Inner projections for two charged anyons with statistics parameter 2/3 in a trap

Two anyons in a plane gain the phase exp(iπα), α = 2/3, on exchange, and their wavefunction vanishes at contact. They have H = ½(p₁² + p₂² + r₁² + r₂²) + V in oscillator units, with V = 3/r at distance r. E is the third level with relative angular momentum α and an unexcited centre of mass.

Bounds are rounded outwards (lower ones down, upper ones up). Gaps come from the printed numbers.

Write the state as f(r) times the free r^(2/3) exp(−r²/4). On f, H = 8/3 + K + V, and means ⟨…⟩ have the weight r^(7/3) exp(−r²/2). Here Krᵏ = k rᵏ − k(k + 4/3) rᵏ⁻², so Kr = −(7/3)/r + r, Kr² = −20/3 + 2r², Kr³ = −13r + 3r³ and Kr⁴ = −(64/3)r² + 4r⁴. Its levels are 0, 2, 4, 6, 8, … ⟨Krᵏ⟩ = 0 and ⟨r⟩ = μ = √2 Γ(13/6)/Γ(5/3) ≈ 1.695560 give ⟨r⁻¹⟩ = (3/7)μ, ⟨r²⟩ = 10/3, ⟨r³⟩ = (13/3)μ, ⟨r⁴⟩ = 160/9, ⟨r⁵⟩ = (247/9)μ, ⟨r⁶⟩ = 3520/27, ⟨r⁷⟩ = (6175/27)μ, ⟨r⁸⟩ = 98560/81 and ⟨r⁹⟩ = (191425/81)μ.

Schwarz's inequality gives V ≥ |g⟩⟨g|/⟨g²/V⟩ for any g. Choosing g = (K − ε)f makes this weaker repulsion solvable: it lifts as many of K's levels above ε as the quadratic form G = ⟨fg⟩ + ⟨g²/V⟩ has negative directions. Try f = 1 − (3/5)r² + (9/160)r⁴, with Kf = 4 − (12/5)r² + (9/40)r⁴ and 1/V = r/3:
⟨f²⟩ = ⟨1 − (6/5)r² + (189/400)r⁴ − (27/400)r⁶ + (81/25600)r⁸⟩ = 1 − 4 + 42/5 − 44/5 + 77/20 = 9/20
⟨rf²⟩ = ⟨r − (6/5)r³ + (189/400)r⁵ − (27/400)r⁷ + (81/25600)r⁹⟩ = μ − (26/5)μ + (5187/400)μ − (247/16)μ + (7657/1024)μ = (20673/25600)μ.
So G ≈ 0.45641(ε − 4)² − 0.45000(ε − 4), negative from 4.000 to 4.986. Hence E − 8/3 ≥ 4.985.

At ε = 5.508, one of three levels must be lifted:
f = 1 + 0.01785r + 0.8636r² − 1.126r³ + 0.255r⁴
g ≈ −0.04165/r − 11.2653 + 14.5575r − 8.46951r² + 2.82401r³ − 0.38454r⁴ (used unrounded)
⟨fg⟩ ≈ −1.86187
⟨g²/V⟩ ≈ 1.86164.
G ≈ −0.00023 < 0, so E − 8/3 ≥ 5.508. Bazley's projection on 3, 4, 8, 16 and 32 of K's eigenfunctions gives 5.356, 5.460, 5.513, 5.5274 and 5.5324.

Building f from the first n of 1, r, r², …, with Rayleigh–Ritz in the same, encloses E − 8/3. Gaps are relative to V's shift of this level, about 1.54.
n | lower | upper | gap | time
6 | 5.53551 | 5.53580 | 0.019% | 20 ms
8 | 5.5357437220 | 5.5357437274 | 3.5×10⁻⁷% | 30 ms
So 8.2024103886 ≤ E ≤ 8.2024103941.